Order of two Bloch levels at M in a simple cubic lattice with space group Pm3̄m

A particle in the infinite continuum has H = −∇² + V, with

V = −0.4 C₁ − C₂
C₁ = cos x + cos y + cos z
C₂ = cos x cos y cos z

Lengths are in units of a/2π and energies of (2πħ/a)²/2m, for a cube of side a. Reciprocal vectors G = (h, j, l) have integer entries, and |G|² = h² + j² + l².

At Bloch vector k = (1/2, 1/2, 0), sector A is even under (x, y, z) → (−y, −x, z), and odd under (−x, y, z) and (−y, x, −z). Sector B is even under (−x, y, z) and (x, y, −z), and odd under (x, −y, z). Bound their lowest levels, E_A and E_B, and Δ = E_B − E_A.

Bounds are rounded outwards (lower ones down, upper ones up). Percentages and bounds on Δ come from the printed numbers.

Term by term, V ≥ v = −(0.4×3 + 1×1) = −2.2.

Sector A has symmetrized waves of kinetic energy 0.5, 1.5, 2.5, …, of which nine are needed.

function | kinetic energy t | mean square
f₁ = sin(x/2) sin(y/2) | 0.5 | 1/4
f₂ = sin(x/2) sin(y/2) cos z | 1.5 | 1/8
f₃ = sin(3x/2) sin(y/2) + sin(x/2) sin(3y/2) | 2.5 | 1/2
f₄ = sin(3x/2) sin(y/2) cos z + sin(x/2) sin(3y/2) cos z | 3.5 | 1/4
f₅ = sin(3x/2) sin(3y/2) | 4.5 | 1/4
f₆ = sin(x/2) sin(y/2) cos 2z | 4.5 | 1/8
f₇ = sin(3x/2) sin(3y/2) cos z | 5.5 | 1/8
f₈ = sin(3x/2) sin(y/2) cos 2z + sin(x/2) sin(3y/2) cos 2z | 6.5 | 1/4
f₉ = sin(3x/2) sin(3y/2) cos 2z | 8.5 | 1/8

C₁f₁ = −f₁ + f₂ + (1/2) f₃
C₂f₁ = (1/4) f₂ − (1/4) f₄ + (1/4) f₇
Vf₁ = 0.4 f₁ − 0.65 f₂ − 0.2 f₃ + 0.25 f₄ − 0.25 f₇
C₁f₂ = (1/2) f₁ − f₂ + (1/2) f₄ + (1/2) f₆
C₂f₂ = (1/8) f₁ − (1/8) f₃ + (1/8) f₅ + (1/8) f₆ − (1/8) f₈ + (1/8) f₉
Vf₂ = −0.325 f₁ + 0.4 f₂ + 0.125 f₃ − 0.2 f₄ − 0.125 f₅ − 0.325 f₆ + 0.125 f₈ − 0.125 f₉

So f₁ has energy θ = 0.5 + 0.4 = 0.9, and squared couplings (after normalization) w₂ = 0.65²/2 = 0.21125, w₃ = 0.2²×2 = 0.08, w₄ = 0.25² = 0.0625 and w₇ = 0.25²/2 = 0.03125. Orthogonal to f₁ and f₂, H ≥ t + v ≥ 2.5 − 2.2 = 0.3. So E = 0.17 is a lower bound if the Schur complement of H − E on f₁ and f₂ is nonnegative. Each other function lowers that by at most the product of its couplings over t + v − E, which leaves 1/4 × [[a, b], [b, c]], with
a = 0.73 − 0.08/0.13 − 0.0625/1.13 − 0.03125/3.13 ≥ 0.049
c = 0.865 − 0.03125/0.13 − 0.04/1.13 − 0.0684375/2.13 − 0.015625/4.13 − 0.0078125/6.13 ≥ 0.552
|b| = |−0.325 + 0.05/0.13 + 0.05/1.13| ≤ 0.104
As a > 0 and ac ≥ b², E_A ≥ 0.17. From above, f₁ + u f₂ has energy (0.9 − 0.65 u + 0.95 u²)/(1 + 0.5 u²), and u = 0.55 gives E_A ≤ 0.73.

Sector B starts at t = 0.5, 1.5, 2.5, …, of which eleven are needed.

function | t | mean square
g₁ = cos(x/2) sin(y/2) | 0.5 | 1/4
g₂ = cos(x/2) sin(y/2) cos z | 1.5 | 1/8
g₃ = cos(3x/2) sin(y/2) | 2.5 | 1/4
g₄ = cos(x/2) sin(3y/2) | 2.5 | 1/4
g₅ = cos(3x/2) sin(y/2) cos z | 3.5 | 1/8
g₆ = cos(x/2) sin(3y/2) cos z | 3.5 | 1/8
g₇ = cos(3x/2) sin(3y/2) | 4.5 | 1/4
g₈ = cos(3x/2) sin(3y/2) cos z | 5.5 | 1/8
g₉ = cos(5x/2) sin(y/2) | 6.5 | 1/4
g₁₀ = cos(5x/2) sin(y/2) cos z | 7.5 | 1/8
g₁₁ = cos(5x/2) sin(3y/2) cos z | 9.5 | 1/8

C₁g₁ = g₂ + (1/2) g₃ + (1/2) g₄
C₂g₁ = −(1/4) g₂ − (1/4) g₅ + (1/4) g₆ + (1/4) g₈
Vg₁ = −0.15 g₂ − 0.2 g₃ − 0.2 g₄ + 0.25 g₅ − 0.25 g₆ − 0.25 g₈
C₁g₃ = (1/2) g₁ − (1/2) g₃ + g₅ + (1/2) g₇ + (1/2) g₉
C₂g₃ = −(1/4) g₂ + (1/4) g₆ − (1/4) g₁₀ + (1/4) g₁₁
Vg₃ = −0.2 g₁ + 0.25 g₂ + 0.2 g₃ − 0.4 g₅ − 0.25 g₆ − 0.2 g₇ − 0.2 g₉ + 0.25 g₁₀ − 0.25 g₁₁

Here θ = 0.5, and w₂ = 0.15²/2 = 0.01125, w₃ = 0.2² = 0.04, w₄ = 0.2² = 0.04, w₅ = 0.25²/2 = 0.03125, w₆ = 0.25²/2 = 0.03125 and w₈ = 0.25²/2 = 0.03125. Keeping g₁ and g₃, with E = −0.72 below 1.5 − 2.2:
a = 1.22 − 0.01125/0.02 − 0.04/1.02 − 0.0625/2.02 − 0.03125/4.02 ≥ 0.579
c = 3.42 − 0.03125/0.02 − 0.11125/2.02 − 0.04/3.02 − 0.04/5.02 − 0.03125/6.02 − 0.03125/8.02 ≥ 1.772
|b| = |−0.2 + 0.01875/0.02 + 0.01875/2.02| ≤ 0.747
As a > 0 and ac ≥ b², E_B ≥ −0.72. From above, g₁ + u g₃ has energy (0.5 − 0.4 u + 2.7 u²)/(1 + u²), and u = 0.09 gives E_B ≤ 0.49.

So far −1.45 ≤ Δ ≤ 0.32, which leaves the order open. Now let P project on a sector's n functions of least kinetic energy, listed above or not. Ritz's upper bound ignores the rest. Schur's lower bound keeps the couplings to them, but lowers V to −2.2 among them. Aronszajn's lowers W = V + 2.2 ≥ 0 to WP(PWP)⁻¹PW, and also bounds the second level, which Temple's inequality needs.

sector | n | Ritz (upper) | Schur | Aronszajn | Temple | (upper − best lower)/splitting | time
A | 1 | 0.90 | −0.84 | −0.75 | no bound | 600% | 4 ms
A | 3 | 0.706 | 0.664 | 0.666 | 0.579 | 15% | 2 ms
A | 7 | 0.6913 | 0.6892 | 0.6892 | 0.6840 | 0.76% | 3 ms
A | 16 | 0.689995 | 0.689982 | 0.689982 | 0.689882 | 0.0047% | 4 ms
A | 38 | 0.68998424 | 0.68998421 | 0.68998421 | 0.68998399 | 1.1×10⁻⁵% | 6 ms
B | 1 | 0.50 | −0.72 | −0.71 | no bound | 440% | 4 ms
B | 4 | 0.449 | 0.358 | 0.364 | 0.277 | 31% | 3 ms
B | 9 | 0.4165 | 0.4145 | 0.4146 | 0.4071 | 0.69% | 4 ms
B | 21 | 0.415141 | 0.415057 | 0.415058 | 0.414387 | 0.030% | 5 ms
B | 52 | 0.41507143 | 0.41507132 | 0.41507132 | 0.41506963 | 4.0×10⁻⁵% | 8 ms

Hence −0.27491292 ≤ Δ ≤ −0.27491278, and B is lower. Among all the levels at this k (uncertified), E_A is band 4 and E_B is shared by bands 2 and 3.

First-order perturbation theory gives Δ = −0.4. Second order gives 0.9 − 0.21125/1 − 0.08/2 − 0.0625/3 − 0.03125/5 ≈ 0.6217 for A, which is provably too low, by about 25% of |Δ|. For B it gives 0.5 − 0.01125/1 − 0.08/2 − 0.0625/3 − 0.03125/5 ≈ 0.4217, which is provably too high, by about 2.4% of |Δ|.

Against E_B ≈ 0.415071, at n = 9 the Ritz value, 0.416477, is 0.001406 too high and the Schur bound, 0.414542, is 0.000529 too low. The omitted part of the state has mean kinetic energy 7.3 and mean potential −0.6 (uncertified), where the bound assumes −2.2. Giving every omitted function the least of their kinetic energies, 6.5, makes the Schur bound 0.414097, which multiplies its error by 1.8.